# A lower bound that keeps the on-site repulsion, by freezing one spin at a time: 7 electrons in 6 orbitals of CH₂=CHCH₂···H···CH₂OH with H1 1.13 Å from C2 and 1.80 Å from C10

The reacting complex CH₂=CHCH₂···H···CH₂OH, with H1 1.13 Å from C2 and 1.80 Å from C10, in a straight line. Bond lengths in Å: C2–C3 1.49. We keep 7 electrons in 6 atom-centred combinations of ROHF/6-31G orbitals of the doublet, and freeze the other 34. They are 1 = sp(C2→C3), 2 = sp(C3→C2), 3 = s(H1), 4 = sp(C2→H1), 5 = p(O), 6 = sp(C10). Only the Coulomb integrals (pp|qq) and the larger exchange integrals (pq|pq) are kept, and the mean field of the others is included in h.

H = Σ h_pq E_pq + ½ Σ (pq|rs) (E_pq E_rs − δ_qr E_ps), where E_pq = a†_p↑ a_q↑ + a†_p↓ a_q↓. It is defined by these rounded integrals, in units of 10 millihartree, with h_pq = h_qp and (pq|rs) = (qp|rs) = (rs|pq). Any others are zero.
h11 = −240, h22 = −200, h33 = −224, h44 = −244, h55 = −220, h66 = −200, h12 = −46, h13 = −6, h14 = −5, h16 = 1, h23 = −6, h24 = −5, h34 = −40, h35 = −1, h36 = −18, h45 = 1, h46 = 4, h56 = 8
(11|11) = 79, (11|22) = 50, (11|33) = 38, (11|44) = 64, (11|55) = 14, (11|66) = 19, (22|22) = 82, (22|33) = 27, (22|44) = 38, (22|55) = 12, (22|66) = 16, (33|33) = 86, (33|44) = 49, (33|55) = 20, (33|66) = 36, (44|44) = 76, (44|55) = 15, (44|66) = 22, (55|55) = 77, (55|66) = 33, (66|66) = 63
(14|14) = 7

Proved bounds are rounded outwards, gaps and percentages come from the printed bounds, and a number after “at most” is rounded up. Means, estimates and other approximate numbers below are rounded one at a time, so a list of them can miss its exact total in the last digit, and one that shows as zero may just be small.

The aim is to bound the lowest energy E of 7 electrons from below, by an argument whose matrices have only one row for each orbital. Write n1 = E_11, T12 = E_12 + E_21 and so on, and |A|² = A†A.

## A trial state

For an upper bound use a Gutzwiller state ψ. Start from the determinant with these molecular orbitals, given as unnormalized combinations of orbitals 1 to 6:
two electrons in each of (47, 50, 1, 0, 0, −3), (0, 0, 39, 50, 1, 14) and (0, 0, 0, 1, 25, −6)
one up electron in (1, 2, 3, −16, 12, 50)
Expand it in occupations of the original orbitals, and multiply each term by g_p for every doubly occupied p, with g = (0.9, 0.8, 0.95, 0.7, 0.85, 0.7).
Summing exactly over its 240 determinants gives, for the occupations and the main hops,
⟨n1⟩ ≈ 1.00, ⟨n2⟩ ≈ 1.00, ⟨n3⟩ ≈ 0.89, ⟨n4⟩ ≈ 1.12, ⟨n5⟩ ≈ 1.96, ⟨n6⟩ ≈ 1.03, ⟨T12⟩ ≈ 1.97, ⟨T13⟩ ≈ 0.04, ⟨T14⟩ ≈ −0.02, ⟨T23⟩ ≈ 0.04, ⟨T24⟩ ≈ −0.03, ⟨T34⟩ ≈ 1.87, ⟨T36⟩ ≈ 0.55, ⟨T56⟩ ≈ −0.40
The one-electron part of H has the mean −1728.689 and the repulsion 650.027, both rounded up, so E ≤ −1078.66.

## Dropping the fluctuations

Measure the charges from round values near their means, δn = n − (1, 1, 0.9, 1.1, 2, 1), and let W = ½ Σ (pp|qq) δn_p δn_q, summed over all p and q. Each exchange integral contributes ½ (pq|pq)(T_pq² − n_p − n_q) to H. Centre its square in the same way, and let
X = 3.5 T14²
Then
H − W − X = −894.62 − 2.4 n1 − 2.9 n2 + 5.3 n3 − 3.8 n4 − 11 n5 − 10.9 n6 − 46 T12 − 6 T13 − 5 T14 + T16 − 6 T23 − 5 T24 − 40 T34 − T35 − 18 T36 + T45 + 4 T46 + 8 T56
Call the matrix of this one-electron operator F. Its eigenvalues, rounded down and checked exactly, are −56.49, −35.3, −18.33, −4.9, 43.34 and 45.95. The Coulomb matrix (pp|qq) is positive definite, so dropping W and X and filling the lowest levels gives Onsager's bound, E ≥ −894.62 − 2·56.49 − 2·35.3 − 2·18.33 − 4.9 = −1119.76.

That is about 41.10 below the upper bound, and ⟨W⟩ in ψ accounts for 28.94 of it, because hopping keeps the charges fluctuating:
⟨δn1²⟩ ≈ 0.42, ⟨δn2²⟩ ≈ 0.42, ⟨δn3²⟩ ≈ 0.41, ⟨δn4²⟩ ≈ 0.39, ⟨δn5²⟩ ≈ 0.04, ⟨δn6²⟩ ≈ 0.10

## How much on-site repulsion can be kept

The next argument can handle on-site terms ½ u_p δn_p², so take as much of them out of W as leaves the rest a sum of squares. Then Σ u_p c_p² can't exceed Σ (pp|qq) c_p c_q for any charges c that add up to zero. The tightest limits from moving one charge between two orbitals, along with the tightest for each orbital, are
u1 + u2 ≤ 61, u1 + u4 ≤ 27, u3 + u4 ≤ 64, u3 + u6 ≤ 77, u5 + u6 ≤ 74
W is smallest on a pattern of charges near c = (−4, 1, −1, 4, 0, 0), which gives the limit 16 u1 + u2 + u3 + 16 u4 ≤ 362.
Each unit of u_p gains about ½ ⟨δn_p²⟩, and the estimates here use unrounded values. Equal values can go up to about 10.6, for an estimated gain of 9.5. By this estimate, it is better to spend where the fluctuation is largest for its coefficient in these limits. Within the limits from every possible c, we maximize a weighted sum of the √(u_p + ū), where ū is the limit for equal values. We try weighting by the fluctuations, and then by how fast each u_p raises the next argument's bound, and keep the u with the higher bound. Tuning numerically gives
u = (3, 46, 30, 7, 23, 23), with an estimated gain of 19.4.
With these values, the rest of W is smallest on a pattern of charges near c = (3, −2, 2, −3, 1, −1), which gives the limit 9 u1 + 4 u2 + 4 u3 + 9 u4 + u5 + u6 ≤ 461.
The δn add up to zero, so eliminate δn6 from W′ = W − ½ Σ u_p δn_p² and complete the square in each of the others in turn. The weights are about 39, 2.6, 8.5, 1.4 and 4.7, all positive, so W′ ≥ 0, and dropping it leaves a Hubbard model.

## Freezing one spin at a time

Let z_p = n_p − 1 and s_pσ = 2 a†_pσ a_pσ − 1, which is ±1. Then ½ u_p z_p² = Δ_p (1 + s_p↑ s_p↓), with Δ = u/4. Following Langer and Mattis, give half of this interaction to each spin. The up electrons then move in a potential ±Δ_p that the down electrons set:
K↑ = Σ M_pq (a†_p↑ a_q↑ − ½ δ_pq), with M_pq = f_pq + δ_pq Δ_p s_p↓,
and likewise for K↓. Off the diagonal, f = F. On it, f_pp = F_pp − u_p z̄_p − μ − v_p, where z̄ = z − δn is roughly the mean of z, and μ is a chemical potential, which is tuned, and usually puts zero between the filled and empty eigenvalues of f, or near a half-filled one. The terms v_p z_p are held back to cancel ones that the squares will produce, so v is adjusted to match those, both before and after the squares are rounded. Take
Δ = (0.75, 11.5, 7.5, 1.75, 5.75, 5.75)
z̄ = (0, 0, −0.1, 0.1, 1, 0)
μ = −7
v = (0, −0.4, 1, −0.4, −5.2, −1.2)
Then f has the diagonal (4.6, 4.5, 14.3, 2.9, −21.8, −2.7). The constant gains tr F + Σ Δ + ½ Σ u z̄² + μ Σ z, and becomes −894.62 − 25.7 + 33 + 11.685 − 7 = −882.635. So
H ≥ K↑ + K↓ − 882.635 − 0.4 z2 + z3 − 0.4 z4 − 5.2 z5 − 1.2 z6

For two vectors χ and φ, let C = Σ χ_p a_p↑ and B = Σ (Mφ)_p a_p↑. The s_p↓ commute with every a_q↑, so B†B + BB† is just |Mφ|², and the terms with six fermion operators cancel between these two squares:
|wC + B|² + |wC† − B†|² = w² |χ|² + |Mφ|² + w ([C†, B] + [B†, C])
If the χ and φ run over dual bases, the commutators add up to 4K↑. Since s² = 1, |Mφ|² = φ·Qφ + 2 Σ Δ_p φ_p (fφ)_p s_p↓, where Q = f² + Δ². So, dividing by 4w and adding the two spins,
K↑ + K↓ ≥ −Σ (w |χ|² + φ·Qφ/w)/2 − Σ r_p z_p, with r_p = Δ_p Σ φ_p (fφ)_p/w,
where the unlabelled sums run over the basis, and each member has its own w > 0. Call the first sum the cost. The lower triangle of Q, rounded, is
1: 2200
2: −358, 2330
3: 345, 363, 2258
4: 437, 433, −701, 1678
5: 9, 1, −177, 53, 574
6: 90, 42, −383, 724, −174, 445

## Choosing the basis

The simplest choice makes χ = φ each orbital in turn, with w = √Q_pp. The cost is then about 46.9 + 48.3 + 47.5 + 41.0 + 24.0 + 21.1 = 228.8, which would give about −1111.4 if the terms in z still cancelled. That wastes the off-diagonal part of Q. Replacing the basis vector φ⁽ᵏ⁾ by φ⁽ᵏ⁾ − x φ⁽ʲ⁾, and χ⁽ʲ⁾ by χ⁽ʲ⁾ + x χ⁽ᵏ⁾, keeps the bases dual. To second order it is best at x = Q_jk/(w_j (w_j + w_k)), where it gains Q_jk²/(2 w_j w_k (w_j + w_k)). These are the pairs with a Q_jk that is not rounded to zero, or the twelve largest if there are more, worked out from the unrounded Q.

| j, k | x | estimated gain |
| --- | --- | --- |
| 1, 2 | −0.08 | 0.30 |
| 1, 3 | 0.08 | 0.28 |
| 1, 4 | 0.11 | 0.56 |
| 1, 6 | 0.03 | 0.06 |
| 2, 3 | 0.08 | 0.30 |
| 2, 4 | 0.10 | 0.53 |
| 3, 4 | −0.17 | 1.43 |
| 3, 5 | −0.05 | 0.19 |
| 3, 6 | −0.12 | 1.06 |
| 4, 5 | 0.02 | 0.02 |
| 4, 6 | 0.28 | 4.88 |
| 5, 6 | −0.16 | 0.66 |

No basis can bring the cost below the trace of √Q, which is about 213.8. That is reached when Σ w χχᵀ = √Q, so take the χ from completing squares in √Q, which to first order gives the x above. We choose the basis before the last adjustment of v, and so with a Q slightly different from the one shown. The dual vectors φ form a triangular matrix. Round it to one decimal, move entries below its diagonal by 0.1 where that lowers the cost, and drop those that gain almost nothing. The χ are then the exact duals of the φ, and are shown rounded. Each w is near √(φ·Qφ/|χ|²), and each cost (w |χ|² + φ·Qφ/w)/2 is rounded up.

| φ | χ | φ·Qφ | w | cost |
| --- | --- | --- | --- | --- |
| (1, 0, 0, 0, 0, 0) | (1, −0.1, 0.09, 0.162, −0.009, −0.023) | 2200 | 46 | 47.95 |
| (0.1, 1, 0, 0, 0, 0) | (0, 1, 0.1, 0.18, −0.01, −0.025) | 2280 | 47 | 48.77 |
| (−0.1, −0.1, 1, 0, 0, 0) | (0, 0, 1, −0.2, −0.1, −0.05) | 2154 | 45 | 47.62 |
| (−0.2, −0.2, 0.2, 1, 0, 0) | (0, 0, 0, 1, 0, 0.4) | 1236.5 | 33 | 37.88 |
| (0, 0, 0.1, 0, 1, 0) | (0, 0, 0, 0, 1, −0.3) | 561.6 | 23 | 24.75 |
| (0.1, 0.1, 0, −0.4, 0.3, 1) | (0, 0, 0, 0, 0, 1) | 65 | 8.1 | 8.07 |

They give r ≈ (−0.01, −0.43, 1.02, −0.35, −5.25, −1.28). Since |z_p| ≤ 1, what is left of Σ (v_p − r_p) z_p is at least −0.24. Hence
E ≥ −882.635 − 47.95 − 48.77 − 47.62 − 37.88 − 24.75 − 8.07 − 0.24 = −1097.915
which closes 53% of the gap between Onsager's bound and the upper bound.

## Where the slack is

The lower bound is at most 19.26 below the upper bound. Evaluating each nonnegative part in ψ shows where that slack lies.

| part | slack |
| --- | --- |
| W′, the repulsion that was dropped | 9.51 |
| X, the exchange squares | 3.50 |
| the squares of the first row | 0.62 |
| the squares of the second row | 0.27 |
| the squares of the third row | 0.74 |
| the squares of the fourth row | 0.72 |
| the squares of the fifth row | 1.44 |
| the squares of the sixth row | 2.14 |
| rounding, and the leftover terms in z | 0.32 |

## Result

So, rounding outwards, −1097.92 ≤ E ≤ −1078.66 is proved for this Hamiltonian. The window is 19.26 wide (about 193 millihartree). Diagonalizing in floating point gives E ≈ −1079.00, which isn't part of the proof.

# The same method for 7 electrons in 6 orbitals of CH₂=CHCH₂···H···CH₂OH with H1 1.49 Å from C2 and 1.21 Å from C10

The reacting complex CH₂=CHCH₂···H···CH₂OH, with H1 1.49 Å from C2 and 1.21 Å from C10, in a straight line. We keep 7 electrons in 6 atom-centred combinations of ROHF/6-31G orbitals of the doublet, and freeze the other 34. They are 1 = sp(C2→C3), 2 = sp(C3→C2), 3 = s(H1), 4 = sp(C10→H1), 5 = p(O), 6 = sp(C2). Only the Coulomb integrals (pp|qq) and the larger exchange integrals (pq|pq) are kept, and the mean field of the others is included in h.

H = Σ h_pq E_pq + ½ Σ (pq|rs) (E_pq E_rs − δ_qr E_ps), where E_pq = a†_p↑ a_q↑ + a†_p↓ a_q↓. It is defined by these rounded integrals, in units of 10 millihartree, with h_pq = h_qp and (pq|rs) = (qp|rs) = (rs|pq). Any others are zero.
h11 = −233, h22 = −197, h33 = −226, h44 = −220, h55 = −225, h66 = −223, h12 = −46, h13 = −4, h14 = 1, h16 = −4, h23 = −3, h26 = 1, h34 = −38, h35 = −2, h36 = −27, h45 = 9, h46 = 4
(11|11) = 80, (11|22) = 50, (11|33) = 33, (11|44) = 21, (11|55) = 15, (11|66) = 58, (22|22) = 82, (22|33) = 24, (22|44) = 17, (22|55) = 12, (22|66) = 36, (33|33) = 89, (33|44) = 48, (33|55) = 24, (33|66) = 39, (44|44) = 75, (44|55) = 32, (44|66) = 23, (55|55) = 77, (55|66) = 16, (66|66) = 61
(16|16) = 6

The aim is to bound the lowest energy E of 7 electrons from below, by an argument whose matrices have only one row for each orbital.

## A trial state

For an upper bound use a Gutzwiller state ψ. Start from the determinant with these molecular orbitals, given as unnormalized combinations of orbitals 1 to 6:
two electrons in each of (22, 25, 1, −1, 0, 1), (0, −1, 43, 50, −1, 32) and (0, 0, 3, −5, 50, 5)
one up electron in (0, −2, 0, −16, −4, 25)
Expand it in occupations of the original orbitals, and multiply each term by g_p for every doubly occupied p, with g = (0.95, 0.75, 0.95, 0.7, 0.8, 0.6).
Summing exactly over its 300 determinants gives, for the occupations and the main hops,
⟨n1⟩ ≈ 0.99, ⟨n2⟩ ≈ 1.01, ⟨n3⟩ ≈ 0.89, ⟨n4⟩ ≈ 1.13, ⟨n5⟩ ≈ 1.97, ⟨n6⟩ ≈ 1.01, ⟨T12⟩ ≈ 1.97, ⟨T16⟩ ≈ 0.07, ⟨T34⟩ ≈ 1.66, ⟨T36⟩ ≈ 0.97, ⟨T45⟩ ≈ −0.29
The one-electron part of H has the mean −1731.525 and the repulsion 649.134, both rounded up, so E ≤ −1082.39.

## Dropping the fluctuations

Measure the charges from round values near their means, δn = n − (1, 1, 0.9, 1.1, 2, 1), and let W = ½ Σ (pp|qq) δn_p δn_q, summed over all p and q. Each exchange integral contributes ½ (pq|pq)(T_pq² − n_p − n_q) to H. Centre its square in the same way, and let
X = 3(T16 − 0.1)²
Then
H − W − X = −891.57 − 5.2 n1 − 5.7 n2 + 6.4 n3 − 6.8 n4 − 9.7 n5 − 9.1 n6 − 46 T12 − 4 T13 + T14 − 3.4 T16 − 3 T23 + T26 − 38 T34 − 2 T35 − 27 T36 + 9 T45 + 4 T46
Its eigenvalues, rounded down and checked exactly, are −53.37, −44.42, −16.26, −5.82, 40.73 and 49.02. The Coulomb matrix (pp|qq) is positive definite, so dropping W and X and filling the lowest levels gives Onsager's bound, E ≥ −891.57 − 2·53.37 − 2·44.42 − 2·16.26 − 5.82 = −1125.49.

That is about 43.10 below the upper bound, and ⟨W⟩ in ψ accounts for 31.03 of it, because hopping keeps the charges fluctuating:
⟨δn1²⟩ ≈ 0.42, ⟨δn2²⟩ ≈ 0.42, ⟨δn3²⟩ ≈ 0.42, ⟨δn4²⟩ ≈ 0.37, ⟨δn5²⟩ ≈ 0.03, ⟨δn6²⟩ ≈ 0.17

## How much on-site repulsion can be kept

The next argument can handle on-site terms ½ u_p δn_p², so take as much of them out of W as leaves the rest a sum of squares. Then Σ u_p c_p² can't exceed Σ (pp|qq) c_p c_q for any charges c that add up to zero. The tightest limits from moving one charge between two orbitals, along with the tightest for each orbital, are
u1 + u2 ≤ 62, u1 + u6 ≤ 25, u2 + u6 ≤ 71, u3 + u4 ≤ 68, u3 + u6 ≤ 72, u4 + u5 ≤ 88
W is smallest on a pattern of charges near c = (−3, 0, −1, 0, 0, 4), which gives the limit 9 u1 + u3 + 16 u6 ≤ 279.
Equal values can go up to about 10.2, for an estimated gain of 9.3. Tuning numerically gives
u = (8, 47, 29, 31, 9, 3), with an estimated gain of 23.6.
With these values, the rest of W is smallest on a pattern of charges near c = (0, −1, −4, 4, −1, 2), which gives the limit u2 + 16 u3 + 16 u4 + u5 + 4 u6 ≤ 1043.
The δn add up to zero, so eliminate δn6 from W′ = W − ½ Σ u_p δn_p² and complete the square in each of the others in turn. The weights are about 7.0, 3.5, 6.6, 1.2 and 3.3, all positive, so W′ ≥ 0, and dropping it leaves a Hubbard model.

## Freezing one spin at a time

Take
Δ = (2, 11.75, 7.25, 7.75, 2.25, 0.75)
z̄ = (0, 0, −0.1, 0.1, 1, 0)
μ = −8
v = (−0.1, −0.5, 0.7, −1.6, −1.8, −0.3)
Then f has the diagonal (2.9, 2.8, 16.6, −0.3, −8.9, −0.8). The constant gains tr F + Σ Δ + ½ Σ u z̄² + μ Σ z, and becomes −891.57 − 30.1 + 31.75 + 4.8 − 8 = −893.12. So
H ≥ K↑ + K↓ − 893.12 − 0.1 z1 − 0.5 z2 + 0.7 z3 − 1.6 z4 − 1.8 z5 − 0.3 z6

The lower triangle of Q, rounded, is
1: 2157
2: −254, 2272
3: 114, 99, 2530
4: 141, 72, −749, 1602
5: 17, 6, −357, −7, 169
6: 59, 239, −568, 1018, 90, 759

## Choosing the basis

The simplest choice makes χ = φ each orbital in turn, with w = √Q_pp. The cost is then about 46.4 + 47.7 + 50.3 + 40.0 + 13.0 + 27.5 = 224.9, which would give about −1118.0 if the terms in z still cancelled. That wastes the off-diagonal part of Q. These are the pairs with a Q_jk that is not rounded to zero, or the twelve largest if there are more, worked out from the unrounded Q.

| j, k | x | estimated gain |
| --- | --- | --- |
| 1, 2 | −0.06 | 0.15 |
| 1, 3 | 0.03 | 0.03 |
| 1, 4 | 0.04 | 0.06 |
| 1, 6 | 0.02 | 0.02 |
| 2, 3 | 0.02 | 0.02 |
| 2, 4 | 0.02 | 0.02 |
| 2, 6 | 0.07 | 0.29 |
| 3, 4 | −0.16 | 1.54 |
| 3, 5 | −0.11 | 1.54 |
| 3, 6 | −0.15 | 1.50 |
| 4, 6 | 0.38 | 6.96 |
| 5, 6 | 0.17 | 0.28 |

No basis can bring the cost below the trace of √Q, which is about 207.2. That is reached when Σ w χχᵀ = √Q, so take the χ from completing squares in √Q, which to first order gives the x above.

| φ | χ | φ·Qφ | w | cost |
| --- | --- | --- | --- | --- |
| (1, 0, 0, 0, 0, 0) | (1, −0.1, 0, 0, 0, −0.01) | 2157 | 46 | 46.68 |
| (0.1, 1, 0, 0, 0, 0) | (0, 1, 0, 0, 0, 0.1) | 2243 | 47 | 47.6 |
| (0, 0, 1, 0, 0, 0) | (0, 0, 1, −0.2, −0.08, −0.132) | 2530 | 49 | 51.89 |
| (0, 0, 0.2, 1, 0, 0) | (0, 0, 0, 1, −0.1, 0.46) | 1403.6 | 34 | 41.41 |
| (0, 0, 0.1, 0.1, 1, 0) | (0, 0, 0, 0, 1, 0.4) | 122.8 | 10 | 11.94 |
| (0, −0.1, 0, −0.5, −0.4, 1) | (0, 0, 0, 0, 0, 1) | 76 | 8.7 | 8.72 |

They give r ≈ (−0.07, −0.55, 0.68, −1.65, −1.75, −0.25). Since |z_p| ≤ 1, what is left of Σ (v_p − r_p) z_p is at least −0.25. Hence
E ≥ −893.12 − 46.68 − 47.6 − 51.89 − 41.41 − 11.94 − 8.72 − 0.25 = −1101.61
which closes 55% of the gap between Onsager's bound and the upper bound.

## Where the slack is

The lower bound is at most 19.22 below the upper bound.

| part | slack |
| --- | --- |
| W′, the repulsion that was dropped | 7.43 |
| X, the exchange squares | 3.00 |
| the squares of the first row | 0.53 |
| the squares of the second row | 0.23 |
| the squares of the third row | 0.85 |
| the squares of the fourth row | 0.36 |
| the squares of the fifth row | 2.15 |
| the squares of the sixth row | 4.43 |
| rounding, and the leftover terms in z | 0.23 |
| rounding of the total and of the rows above | 0.01 |

## Result

So −1101.61 ≤ E ≤ −1082.39 is proved for this Hamiltonian. The window is 19.22 wide (about 192 millihartree). Diagonalizing in floating point gives E ≈ −1082.75, which isn't part of the proof.

# The same method for 7 electrons in 6 orbitals of CH₂=CHCH₂···H···CH₂OH with H1 2.38 Å from C2 and 1.10 Å from C10

The reacting complex CH₂=CHCH₂···H···CH₂OH, with H1 2.38 Å from C2 and 1.10 Å from C10, in a straight line. Bond lengths in Å: C2–C3 1.49. We keep 7 electrons in 6 atom-centred combinations of ROHF/6-31G orbitals of the doublet, and freeze the other 34. They are 1 = sp(C2→C3), 2 = sp(C3→C2), 3 = s(H1), 4 = sp(C10→H1), 5 = p(O), 6 = sp(C2). Only the Coulomb integrals (pp|qq) and the larger exchange integrals (pq|pq) are kept, and the mean field of the others is included in h.

H = Σ h_pq E_pq + ½ Σ (pq|rs) (E_pq E_rs − δ_qr E_ps), where E_pq = a†_p↑ a_q↑ + a†_p↓ a_q↓. It is defined by these rounded integrals, in units of 10 millihartree, with h_pq = h_qp and (pq|rs) = (qp|rs) = (rs|pq). Any others are zero.
h11 = −209, h22 = −184, h33 = −201, h44 = −211, h55 = −219, h66 = −198, h12 = −46, h16 = −4, h23 = −1, h26 = 1, h34 = −40, h35 = −2, h36 = −9, h45 = 9, h46 = 4
(11|11) = 80, (11|22) = 50, (11|33) = 23, (11|44) = 16, (11|55) = 12, (11|66) = 55, (22|22) = 82, (22|33) = 18, (22|44) = 14, (22|55) = 10, (22|66) = 35, (33|33) = 83, (33|44) = 49, (33|55) = 24, (33|66) = 27, (44|44) = 79, (44|55) = 33, (44|66) = 18, (55|55) = 77, (55|66) = 13, (66|66) = 56
(16|16) = 5

The aim is to bound the lowest energy E of 7 electrons from below, by an argument whose matrices have only one row for each orbital.

## A trial state

For an upper bound use a Gutzwiller state ψ. Start from the determinant with these molecular orbitals, given as unnormalized combinations of orbitals 1 to 6:
two electrons in each of (43, 50, 0, 0, 0, 2), (0, 0, 45, 50, 0, 3) and (0, 0, 3, −2, 50, 1)
one up electron in (1, −3, 3, −6, −1, 50)
Expand it in occupations of the original orbitals, and multiply each term by g_p for every doubly occupied p, with g = (0.95, 0.75, 0.8, 0.85, 0.8, 1).
Summing exactly over its 225 determinants gives, for the occupations and the main hops,
⟨n1⟩ ≈ 0.97, ⟨n2⟩ ≈ 1.03, ⟨n3⟩ ≈ 0.90, ⟨n4⟩ ≈ 1.12, ⟨n5⟩ ≈ 1.99, ⟨n6⟩ ≈ 0.99, ⟨T12⟩ ≈ 1.97, ⟨T16⟩ ≈ 0.12, ⟨T34⟩ ≈ 1.92, ⟨T36⟩ ≈ 0.23, ⟨T45⟩ ≈ −0.21
The one-electron part of H has the mean −1614.04 and the repulsion 589.63, both rounded up, so E ≤ −1024.41.

## Dropping the fluctuations

Measure the charges from round values near their means, δn = n − (1, 1, 0.9, 1.1, 2, 1), and let W = ½ Σ (pp|qq) δn_p δn_q, summed over all p and q. Each exchange integral contributes ½ (pq|pq)(T_pq² − n_p − n_q) to H. Centre its square in the same way, and let
X = 2.5(T16 − 0.1)²
Then
H − W − X = −832.745 − 4.2 n1 − 6.4 n2 + 2.1 n3 − 5.5 n4 − 10.6 n5 − 12.4 n6 − 46 T12 − 3.5 T16 − T23 + T26 − 40 T34 − 2 T35 − 9 T36 + 9 T45 + 4 T46
Its eigenvalues, rounded down and checked exactly, are −51.45, −43.02, −14.69, −9.96, 39.99 and 42.1. The Coulomb matrix (pp|qq) is positive definite, so dropping W and X and filling the lowest levels gives Onsager's bound, E ≥ −832.745 − 2·51.45 − 2·43.02 − 2·14.69 − 9.96 = −1061.025.

That is about 36.62 below the upper bound, and ⟨W⟩ in ψ accounts for 26.79 of it, because hopping keeps the charges fluctuating:
⟨δn1²⟩ ≈ 0.42, ⟨δn2²⟩ ≈ 0.42, ⟨δn3²⟩ ≈ 0.40, ⟨δn4²⟩ ≈ 0.40, ⟨δn5²⟩ ≈ 0.01, ⟨δn6²⟩ ≈ 0.02

## How much on-site repulsion can be kept

The next argument can handle on-site terms ½ u_p δn_p², so take as much of them out of W as leaves the rest a sum of squares. Then Σ u_p c_p² can't exceed Σ (pp|qq) c_p c_q for any charges c that add up to zero. The tightest limits from moving one charge between two orbitals, along with the tightest for each orbital, are
u1 + u2 ≤ 62, u1 + u6 ≤ 26, u2 + u6 ≤ 68, u3 + u4 ≤ 64, u3 + u6 ≤ 85, u4 + u5 ≤ 90
W is smallest on a pattern of charges near c = (−4, 0, −1, 0, 0, 5), which gives the limit 16 u1 + u3 + 25 u6 ≤ 477.
Equal values can go up to about 11.0, for an estimated gain of 9.2. Tuning numerically gives
u = (12, 44, 29, 31, 4, 0), with an estimated gain of 23.8.
With these values, the rest of W is smallest on a pattern of charges near c = (0, 0, −5, 5, −1, 1), which gives the limit 25 u3 + 25 u4 + u5 + u6 ≤ 1527.
The δn add up to zero, so eliminate δn6 from W′ = W − ½ Σ u_p δn_p² and complete the square in each of the others in turn. The weights are about 7.0, 2.9, 6.9, 0.91 and 4.4, all positive, so W′ ≥ 0, and dropping it leaves a Hubbard model.

## Freezing one spin at a time

Take
Δ = (3, 11, 7.25, 7.75, 1, 0)
z̄ = (0, 0, −0.1, 0.1, 1, 0)
μ = −12
v = (0.2, 0.1, 1.6, −1, −0.5, 0)
Then f has the diagonal (7.6, 5.5, 15.4, 4.4, −2.1, −0.4). The constant gains tr F + Σ Δ + ½ Σ u z̄² + μ Σ z, and becomes −832.745 − 37 + 30 + 2.3 − 12 = −849.445. So
H ≥ K↑ + K↓ − 849.445 + 0.2 z1 + 0.1 z2 + 1.6 z3 − z4 − 0.5 z5

The lower triangle of Q, rounded, is
1: 2195
2: −606, 2269
3: 78, −30, 1976
4: −14, 44, −846, 1776
5: 0, 2, −387, 101, 90
6: −71, 175, −296, 376, 54, 110

## Choosing the basis

The simplest choice makes χ = φ each orbital in turn, with w = √Q_pp. The cost is then about 46.9 + 47.6 + 44.4 + 42.1 + 9.5 + 10.5 = 201.0, which would give about −1050.4 if the terms in z still cancelled. That wastes the off-diagonal part of Q. These are the pairs with a Q_jk that is not rounded to zero, or the twelve largest if there are more, worked out from the unrounded Q.

| j, k | x | estimated gain |
| --- | --- | --- |
| 1, 2 | −0.14 | 0.87 |
| 1, 3 | 0.02 | 0.02 |
| 1, 6 | −0.03 | 0.09 |
| 2, 3 | −0.01 | 0.00 |
| 2, 4 | 0.01 | 0.01 |
| 2, 6 | 0.06 | 0.53 |
| 3, 4 | −0.22 | 2.21 |
| 3, 5 | −0.16 | 3.28 |
| 3, 6 | −0.12 | 1.71 |
| 4, 5 | 0.05 | 0.24 |
| 4, 6 | 0.17 | 3.03 |
| 5, 6 | 0.28 | 0.73 |

No basis can bring the cost below the trace of √Q, which is about 185.6. That is reached when Σ w χχᵀ = √Q, so take the χ from completing squares in √Q, which to first order gives the x above.

| φ | χ | φ·Qφ | w | cost |
| --- | --- | --- | --- | --- |
| (1, 0, 0, 0, 0, 0) | (1, −0.1, 0, 0, 0, −0.01) | 2195 | 47 | 47.09 |
| (0.1, 1, 0, 0, 0, 0) | (0, 1, 0, 0, 0, 0.1) | 2170 | 46 | 46.82 |
| (0, 0, 1, 0, 0, 0) | (0, 0, 1, −0.2, −0.2, −0.1) | 1975.7 | 43 | 46.41 |
| (0, 0, 0.2, 1, 0, 0) | (0, 0, 0, 1, 0, 0.2) | 1517 | 38 | 39.73 |
| (0, 0, 0.2, 0, 1, 0) | (0, 0, 0, 0, 1, 0.3) | 14.8 | 3.7 | 4.02 |
| (0, −0.1, 0, −0.2, −0.3, 1) | (0, 0, 0, 0, 0, 1) | 8.44 | 2.9 | 2.91 |

They give r ≈ (0.190, 0.045, 1.611, −0.959, −0.555, 0.000). Since |z_p| ≤ 1, what is left of Σ (v_p − r_p) z_p is at least −0.18. Hence
E ≥ −849.445 − 47.09 − 46.82 − 46.41 − 39.73 − 4.02 − 2.91 − 0.18 = −1036.605
which closes 67% of the gap between Onsager's bound and the upper bound.

## Where the slack is

The lower bound is at most 12.20 below the upper bound.

| part | slack |
| --- | --- |
| W′, the repulsion that was dropped | 2.97 |
| X, the exchange squares | 2.49 |
| the squares of the first row | 0.30 |
| the squares of the second row | 0.23 |
| the squares of the third row | 0.58 |
| the squares of the fourth row | 0.53 |
| the squares of the fifth row | 1.82 |
| the squares of the sixth row | 3.02 |
| rounding, and the leftover terms in z | 0.25 |
| rounding of the total and of the rows above | 0.01 |

## Result

So, rounding outwards, −1036.61 ≤ E ≤ −1024.41 is proved for this Hamiltonian. The window is 12.20 wide (about 122 millihartree). Diagonalizing in floating point gives E ≈ −1024.62, which isn't part of the proof.